Is there a bond in the 3dσ state of BeLi⁶⁺?

An electron in ℝ³ has H = −½Δ − 4/r_A − 3/r_B in atomic units, with A and B fixed R apart. In ξ = (r_A+r_B)/R and η = (r_B−r_A)/R, the level that becomes 3d in the united atom, 3dσ, has axial angular momentum m = 0, no node in ξ and 2 nodes in η. With its energy E(R), does W = E + 12/R have a well, or dip under its limit at infinite R?

Bounds are rounded outwards (lower ones down, upper ones up), with distances after "good to" rounded up. The percentage and the limit on t come from the printed numbers, and are rounded down.

1sσ, 2pσ and 3dσ never cross, so at large R they end at −8 (n = 1 on A), −9/2 (n = 1 on B) and −2 (n = 2 on A), 3dσ with parabolic numbers n₁ = 0, n₂ = 1. There W ≈ −2 + 9/R − 9/(4R²) − 9/(8R³) (uncertified), which repels at long range through the charges 3 and 3 of the fragments.

With E = −2p²/R², 2r_Ar_B(H−E) is the sum of X = −∂(ξ²−1)∂ + p²(ξ²−1) − 7Rξ on ξ > 1 and Y = −∂(1−η²)∂ + p²(1−η²) − Rη on |η| < 1. X's lowest eigenvalue α and Y's third β grow with p and cancel at the level, so 3dσ lies above a trial energy exactly when α + β > 0 there. On Laguerre and Legendre series, X and Y are diagonal plus a sum of squares. Dropping the squares beyond a cut gives exact floors under α and β, and zeroing the coefficients beyond it gives ceilings. At R = 5.2, cuts at N Laguerre and L Legendre terms give:
N | L | W ≥ | W ≤ | above −2?
2 | 4 | −6.85 | 0.08 | undecided
2 | 6 | −0.87 | −0.27 | yes
2 | 8 | −0.43 | −0.36 | yes
2 | 10 | −0.38 | −0.37 | yes

By the virial theorem the product RE falls as R grows, with slope −⟨−½Δ⟩. So a floor under E at R keeps W ≥ −2 inwards as far as (RE + 12)/(−2). From R = 40:
E(40) ≥ −2.08, so RW ≥ 40×(−2.08) + 12 = −71.2, good to 35.6.
E(35.6) ≥ −2.09, so RW ≥ 35.6×(−2.09) + 12 = −62.404, good to 31.3.
E(31.3) ≥ −2.1, so RW ≥ 31.3×(−2.1) + 12 = −53.73, good to 26.9.
E(26.9) ≥ −2.12, so RW ≥ 26.9×(−2.12) + 12 = −45.028, good to 22.6.
E(22.6) ≥ −2.14, so RW ≥ 22.6×(−2.14) + 12 = −36.364, good to 18.2.
E(18.2) ≥ −2.18, so RW ≥ 18.2×(−2.18) + 12 = −27.676, good to 13.9.
E(13.9) ≥ −2.23, so RW ≥ 13.9×(−2.23) + 12 = −18.997, good to 9.5.
E(9.5) ≥ −2.35, so RW ≥ 9.5×(−2.35) + 12 = −10.325, good to 5.2.
E(5.2) ≥ −2.68, so RW ≥ 5.2×(−2.68) + 12 = −1.936, good to 1.
E(1) ≥ −3.32, so RW ≥ 1×(−3.32) + 12 = 8.68, which isn't negative.
These 10 steps (0.1 s) prove W ≥ −2 for all R ≤ 40. They exclude neither a well above −2 nor one beyond 40. The 9/R alone would allow steps of 9/2 ≈ 4.5; the first is 4.4, and the shortest but the last 4.2.

At R = 5.2, E ≤ −2.679 lies at least 0.679 under −2, which is at least 29.4% of the repulsion 12/5.2. Multiplying both charges by t and dividing R by t multiplies E by t² and the repulsion by t³, so 3dσ would dip under its limit for t < 0.294.